4-state Potts model on the triangular bilayer, with J₁, J₁′ and J₂

The infinite triangular bilayer consists of the integer points (x, y, z) with z = 0 or 1, with metric R² = x² + xy + y² + z². Each site has one of 4 colours s, and H = Σ J δ(sᵢ, sⱼ), counting each pair once, with couplings labelled by symmetry class.

class | R² | example | pairs per site
1 | 1 | (0,0,0) to (1,0,0), Δz = 0 | 3
1′ | 1 | (0,0,0) to (0,0,1), Δz = ±1 | 1/2
2 | 2 | (0,0,0) to (1,0,1) | 3

Bound the ground-state energy per site, E₀, for (J₁, J₁′, J₂) = (3, −2, −1), (8, 5, 1) and (3, 1, 1).

With spatial averages P = ⟨δ(sᵢ, sⱼ)⟩, the energy per site is E = 3J₁P₁ + (1/2)J₁′P₁′ + 3J₂P₂. An inequality that holds in every state of a small cluster can be averaged over all the cluster's symmetry images. That makes it a linear constraint on these moments in any configuration, periodic or not. Below, a, b, c, … are the values on a cluster's sites, in order, and brackets give the classes of their pairs. Each step adds a constraint that the last optimum violates, and minimizes E again. The steps were picked from a wider search, with the final certificate known.

For (3, −2, −1), E = 9P₁ − P₁′ − 3P₂. Term by term, E ≥ −4 at the moments (P₁, P₁′, P₂) = (0, 1, 1).
On the triangle a (0,0,0), b (0,1,0), c (1,0,1) [ab in class 1; ac, bc in 2], weights 1, 1, −1 give ⟨Σ N²⟩ = 3 + 2P₁ − 4P₂ ≥ 1, or L₁ = 1 + P₁ − 2P₂ ≥ 0. Here N is the total weight of the sites of one colour, and 4 integers with a given sum have the least Σ N² when as equal as possible. It was −1 at the last optimum; now linear programming gives E ≥ −5/2 at (0, 1, 1/2).
On the right triangle a (0,0,0), b (1,0,0), c (0,0,1) [ab in 1; ac in 1′; bc in 2], weights 1, 1, −1 give ⟨Σ N²⟩ = 3 + 2P₁ − 2P₁′ − 2P₂ ≥ 1, or L₂ = 1 + P₁ − P₁′ − P₂ ≥ 0. It was −1/2; now E ≥ −2 at (0, 1/2, 1/2).
On the tetrahedron a (0,0,0), b (1,0,0), c (0,1,0), d (0,0,1) [ab, ac, bc in 1; ad in 1′; bd, cd in 2], weights 1, 1, 1, −1 give ⟨Σ N²⟩ = 4 + 6P₁ − 2P₁′ − 4P₂ ≥ 1+1, or L₃ = 1 + 3P₁ − P₁′ − 2P₂ ≥ 0. It was −1/2; now E ≥ −3/2 at (0, 0, 1/2).
The certificate is E + 3/2 = (1/2)L₁ + L₃ + (11/2)P₁, in which no term is negative. From above, a search of periodic cells suggests colour 1 where x − y + z ≡ 0 mod 3; colour 2 for 1; otherwise colour 3 (6-site cell). Per cell 0 of 18, 0 of 3 and 9 of 18 pairs are alike, which matches the optimum, so E₀ = −3/2.
Relative to the ordering energy (a uniformly random configuration’s energy minus this one’s), 5/4 + 3/2 = 11/4, the gap went 91%, 36%, 18%, 0, and dropping one constraint reopens it to 18% (L₃). Dropping just L₁ costs nothing. For general couplings the multipliers are (J₁′ − 3J₂)/2 on L₁, −J₁′/2 on L₃ and (6J₁ + 2J₁′ + 3J₂)/2 on P₁. Varying J₁′ alone, the proof holds for −3 ≤ J₁′ ≤ 0. Below −3 the structure is beaten by colour 1 where x − y ≡ 0 mod 3; colour 2 for 1; otherwise colour 3 (6-site cell), with moments (0, 1, 0).

For (8, 5, 1), E = 24P₁ + (5/2)P₁′ + 3P₂. With L₁ to L₃, E ≥ 0 at (0, 0, 0).
On a (0,0,0), b (1,0,0), c (0,1,0), d (0,0,1), e (1,0,1) [ab, ac, bc, de in 1; ad, be in 1′; ae, bd, cd, ce in 2], unit weights give ⟨Σ N²⟩ = 5 + 8P₁ + 4P₁′ + 8P₂ ≥ 4+1+1+1, or L₄ = −1 + 4P₁ + 2P₁′ + 4P₂ ≥ 0. It was −1; now E ≥ 3/4 at (0, 0, 1/4).
On a (0,0,0), b (1,0,0), c (0,1,0), d (0,0,1), e (1,0,1), f (0,1,1) [ab, ac, bc, de, df, ef in 1; ad, be, cf in 1′; ae, af, bd, bf, cd, ce in 2], unit weights give ⟨Σ N²⟩ = 6 + 12P₁ + 6P₁′ + 12P₂ ≥ 4+4+1+1, or L₅ = −2 + 6P₁ + 3P₁′ + 6P₂ ≥ 0. It was −1/2; now E ≥ 1 at (0, 0, 1/3).
The certificate is E − 1 = (1/2)L₅ + 21P₁ + P₁′. Take colour 1 at (0,0,1); colour 2 at (0,0,0); colour 3 at (1,0,0), (0,1,1); otherwise colour 4, with periods (1,1,0), (−1,2,0) (6-site cell). Per cell 0 of 18, 0 of 3 and 6 of 18 pairs are alike, which matches the optimum, so E₀ = 1.
Relative to the ordering energy, 59/8 − 1 = 51/8, the gap went 16%, 3.9%, 0, and dropping one constraint reopens it to 3.9% (L₅). In this structure (0,2,0) and its periodic copies can each change at no cost, and no two share a term, so the residual entropy is at least (1/6) ln 2 per site.

For (3, 1, 1), E = 9P₁ + (1/2)P₁′ + 3P₂. With L₁ to L₅, E ≥ 1/3 at (0, 2/3, 0).
The certificate is E − 1/3 = (1/6)L₅ + 8P₁ + 2P₂. Take colour 1 at (0,0,0); colour 2 at (0,0,1); colour 3 at (0,1,0), (0,1,1); otherwise colour 4, with periods (1,1,0), (−1,2,0) (6-site cell). Per cell 0 of 18, 2 of 3 and 0 of 18 pairs are alike, which matches the optimum, so E₀ = 1/3.
Relative to the ordering energy, 25/8 − 1/3 = 67/24, dropping one constraint reopens the gap to 3.0% (L₅). The simpler choice of colour 1 where z ≡ 0 mod 2; otherwise colour 2 (2-site cell) has moments (1, 0, 0), so the certificate's nonzero terms are L₅ = 4 and P₁ = 1, and it lies (1/6)·4 + 8·1 = 26/3 above the lower bound.

The searches whose results were kept took 0.2 s.